Slowest relaxation of a stirred mixture of 3 species

N particles react by
2A ⇌ A + B, k = 3 forward, 3 back
2A ⇌ A + C, k = 2 forward, 2 back
2A ⇌ 2B, k = 2 forward, 2 back
A + C ⇌ 2B, k = 2 forward, 2 back
A + C ⇌ 2C, k = 1 forward, 1 back
at rates k·nn′/N, or k·n(n − 1)/N for like reactants. Bound the master equation's least nonzero decay rate Δ, over all compositions, as N → ∞.

All bounds are rounded outwards (lower ones down, upper ones up). The percentage width comes from the printed bounds.

Write dp/dt = −Hp/N. Detailed balance holds at A:B:C = 1:1:1, so H is similar to a sum of positive terms hᵢⱼ, one for each pair of particles. Two particles: H = [[14,−3,−2,−4,0], [−6,3,0,0,0], [−4,0,5,−4,−2], [−4,0,−2,8,0], [0,0,−1,0,2]] on AA,AB,AC,BB,CC; and H = 0 on any other pair. So a pair term has norm at most 17.228.

Upper bounds. The fractions obey a′ = −9a² + 3ab − ac + 6b² + c², b′ = 7a² − 3ab + 4ac − 8b², c′ = 2a² − 3ac + 2b² − c². Near an equilibrium, linear observables are eigenfunctions up to an error of order 1/√N, so each nonzero eigenvalue x of the linearized dynamics is at least Δ. Its matrix is minus the Jacobian. For example, by composition A:B:C,
1:1:1 has [[16,−15,−1], [−15,19,−4], [−1,−4,5]]/3, x(3x² − 40x + 79) = 0, so Δ ≤ (20 − √163)/3 ≤ 2.411.

Lower bounds. H² sums products of pair terms that coincide (≥ 0), share one particle (T) or are disjoint (R ≥ 0). If T + tR ≥ κH for n particles and some fixed t, averaging over the n-subsets of N particles gives T + tR(n − 3)/(N − 3) ≥ κH(N − 2)/(n − 2). For large N the left side is at most H², so Δ ≥ κ/(n − 2). For n = 3, κ is the least generalized eigenvalue away from the zero mode. On the class of connected states on which H acts:
AAA,AAB,AAC,ABB,ABC,ACC,BBB,BBC,BCC,CCC: H = [[42,−6,−4,−4,0,0,0,0,0,0], [−18,20,0,−6,−2,0,−12,0,0,0], [−12,0,24,−4,−3,−6,0,−4,0,0], [−12,−6,−4,14,0,0,0,0,0,0], [0,−4,−6,0,8,0,−12,0,−2,0], [0,0,−6,0,0,12,0,−4,0,−6], [0,−4,0,0,−2,0,24,0,0,0], [0,0,−4,0,0,−4,0,8,0,0], [0,0,0,0,−1,0,0,0,2,0], [0,0,0,0,0,−2,0,0,0,6]], T = [[1254,−246,−188,−92,24,20,72,16,0,0], [−738,308,84,−54,−2,0,−264,0,0,0], [−564,84,386,−68,−45,−126,36,−24,6,24], [−276,−54,−68,154,12,20,0,16,0,0], [144,−4,−90,24,46,12,−228,0,−6,0], [60,0,−126,20,6,116,0,−20,0,−66], [72,−88,12,0,−38,0,384,0,0,0], [48,0,−24,16,0,−20,0,8,0,12], [0,0,6,0,−3,0,0,0,0,0], [0,0,8,0,0,−22,0,4,0,30]], κ = −2.636
That proves nothing.

Lower bounds on Δ as n grows. Knabe's version uses only the n-particle gap ε and the pair term's norm, and the other columns are κ/(n − 2):
n | largest matrix | gap ε of H ≥ | Knabe (ε − 17.228)/(n − 2) | t = 0 | t = 1 | t = 100 | seconds
3 | 10 | 1.871 | none | fails (≈ −2.6) | fails (≈ −2.6) | fails (≈ −2.6) | 0.01
4 | 15 | 4.6 | none | fails (≈ −0.77) | 0.169 | 1.56 | 0.02
5 | 21 | 8.058 | none | 0.255 | 0.952 | 2.345 | 0.02
7 | 36 | 13.22 | none | 1.03 | 1.52 | 2.383 | 0.03
10 | 66 | 20.52 | 0.4115 | 1.39 | 1.84 | 2.396 | 0.04
15 | 136 | 32.62 | 1.184 | 1.53 | 2.05 | 2.4026 | 0.09
25 | 351 | 56.77 | 1.71 | 1.63 | 2.20 | 2.4064 | 0.7

So 2.4064 ≤ Δ ≤ 2.411, a width of 0.19% of the upper bound. A worst state (uncertified) at n = 25, t = 100 has mean composition 33:32:35%, against 33:33:33% (100% in all before rounding) for the best equilibrium above.